Bose–Hubbard model on the two-sublattice bcc lattice at filling 1

Each site of the infinite two-sublattice bcc lattice (A sites at the corners of cubes and B sites at their centres) holds any number of bosons, n = b†b. An A site (1/2 of all) has 8 neighbours, and a B site has 8 neighbours.
H = −Σ_⟨ij⟩ K_ij + Σ u_i, with K_ij = b_i†b_j + h.c. and u = 5n(n − 1), to which B sites add 5n.
Bound e, the lowest energy per site at mean density ⟨n⟩ = 1.

Bounds and percentage ranges are rounded outwards (lower ends down, upper ends up). Gaps and other percentages come from the printed numbers.

Anderson's bound writes H as a sum of overlapping cluster Hamiltonians h, each at least its lowest level. Single bonds need no chemical potential here. Each h conserves N = Σ n, so small N can be diagonalized (levels at or near the minimum are rounded down, to certified floors). For the tail of large N, h is bounded by a sum of one-site floors, since ±K_ij ≤ n_i + n_j.
A bond, from A to B, has h = −K₁₂ + (1/8)u₁ + (1/8)u₂. On |0, 2⟩, |1, 1⟩, |2, 0⟩ it is [5/2, −√2, 0; −√2, 5/8, −√2; 0, −√2, 5/4]. For N = 0…3 the lowest levels are 0, −0.735, −0.896, −0.459. For whole n the floor is 0.625n² − 1.625n ≥ n − 2.75 on A and 0.625n² − n ≥ n − 1.5 on B, so h ≥ N − 4.25, which is at least −0.25 from N = 4 on. So e ≥ 4 × (−0.896) ≥ −3.584.

For the star of bonds around an A site, let h be 0.24u − 0.53n at the centre, plus the mean of 0.17u − 0.04n − 1.6K over its 8 neighbours. For N = 0…10 the lowest levels are 0, −0.862, −1.151, −1.348, −1.489, −1.586, −1.646, −1.6725, −1.667, −1.632, −1.567, and none is below −1.473 from there to N = 18. For whole n the floor is 1.2n² − 3.33n ≥ 0.2n − 2.33 on the centre and 0.10625n² − 0.205n ≥ 0.2n − 0.385 on each of 8 tips, so h ≥ 0.2N − 5.41, which is at least −1.61 from N = 19 on.
For the star of bonds around a B site, let h be 0.83u − 1.99n at the centre, plus the mean of 0.76u − 1.5n − 6.4K over its 8 neighbours. For N = 0…14 the lowest levels are 0, −1.563, −2.787, −3.81, −4.679, −5.413, −6.024, −6.514, −6.886, −7.137, −7.266, −7.2721, −7.157, −6.92, −6.563, and none is below −6.087 from there to N = 22. For whole n the floor is 4.15n² − 8.39n ≥ 0.92n − 5.16 on the centre and 0.475n² − 1.4625n ≥ 0.92n − 2.8725 on each of 8 tips, so h ≥ 0.92N − 28.14, which is at least −6.98 from N = 23 on.
The stars add up to H with u replaced by u − 2.03n, so e ≥ 2.03 + 1/2 × (−1.6725) + 1/2 × (−7.2721) ≥ −2.443.

Trial states bound e from above. The best Gutzwiller product of one-site states that was found has probabilities P(0), P(1), … ≈ 0.163, 0.541, 0.260, 0.034, 0.002, <0.001, … with |⟨b⟩| = 1.01 on A, and 0.342, 0.502, 0.142, 0.013, 0.001, <0.001, … with |⟨b⟩| = 0.87 on B. From its unrounded amplitudes, on-site energy 4.871 and hopping −7.035 give e ≤ −2.164. Products of clusters of 2 sites, holding 1/8 of the bonds, give −2.171. Those of 4 sites, holding 1/4 of the bonds, give −2.179.

In the table, a cluster's bonds first have equal weights within a class, each with its share of its ends. Then each u, n and bond gets its own weight. The chemical potential is optimized for every entry. Sectors up to the listed N are certified one by one, on symmetric states, which hold the lowest level by Perron–Frobenius. Gaps from the reweighted bounds to −2.179 are relative to T = 7.04, the size of the hopping energy in the cluster product.
clusters | sites | N ≤ | states in the largest sector | e ≥ (equal) | e ≥ (reweighted) | gap | seconds
bonds | 2 | 24 | 25 | −3.584 | −3.584 | 20% | 0.09
4-rings | 4, 4, 4 | 8 | 55 | −2.858 | −2.858 | 9.6% | 0.2
stars | 9, 9 | 27 | 8859 | −2.447 | −2.437 | 3.7% | 10

Once averaged over the lattice's symmetries, a state has the same ⟨n⟩, ⟨u⟩ and ⟨K⟩ throughout each class, and reweighting exploits that. The optimum of the equally weighted stars has these uncertified averages:
part | averages | its best share of the class's u or K
α: 1 A site of degree 8 | ⟨n⟩ = 1.18, ⟨u⟩ = 3.71 | 0.24
β: 8 B sites of degree 1 | ⟨n⟩ = 0.85, ⟨u⟩ = 6.00 | 0.17
8 bonds α–β | ⟨K⟩ = 1.82 | 0.20
γ: 1 B site of degree 8 | ⟨n⟩ = 0.82, ⟨u⟩ = 5.86 | 0.83
δ: 8 A sites of degree 1 | ⟨n⟩ = 1.15, ⟨u⟩ = 3.26 | 0.76
8 bonds γ–δ | ⟨K⟩ = 1.76 | 0.80
After reweighting, ⟨u⟩ = 3.37 on A sites, ⟨u⟩ = 6.07 on B sites and ⟨K⟩ = 1.79 on bonds. Leaving the weights of n, of u or of the bonds unoptimized gives −2.442, −2.443 or −2.439. With all weights free, also making equivalent sites agree on every P(n) up to n = 4 adds nothing visible. Thus −2.437 ≤ e ≤ −2.179, and the Gutzwiller bound is too high by 0.21% to 3.9% of T.

With the hopping scaled by s, using reweighted 4-rings:
s | e ≥ | Gutzwiller e ≤ | its largest |⟨b⟩|
1/4 | 1.956 | 2.324 | 0.68
1/2 | 0.593 | 1.111 | 0.91
3/4 | −1.073 | −0.453 | 0.98
5/4 | −4.706 | −3.957 | 1.02
3/2 | −6.592 | −5.799 | 1.02
2 | −10.432 | −9.573 | 1.03
As e is concave in s, the true hopping energy at s = 1 is at least (−10.432 + 2.179)/1 = −8.253 and at most (−2.179 − 0.593)/0.5 = −5.544.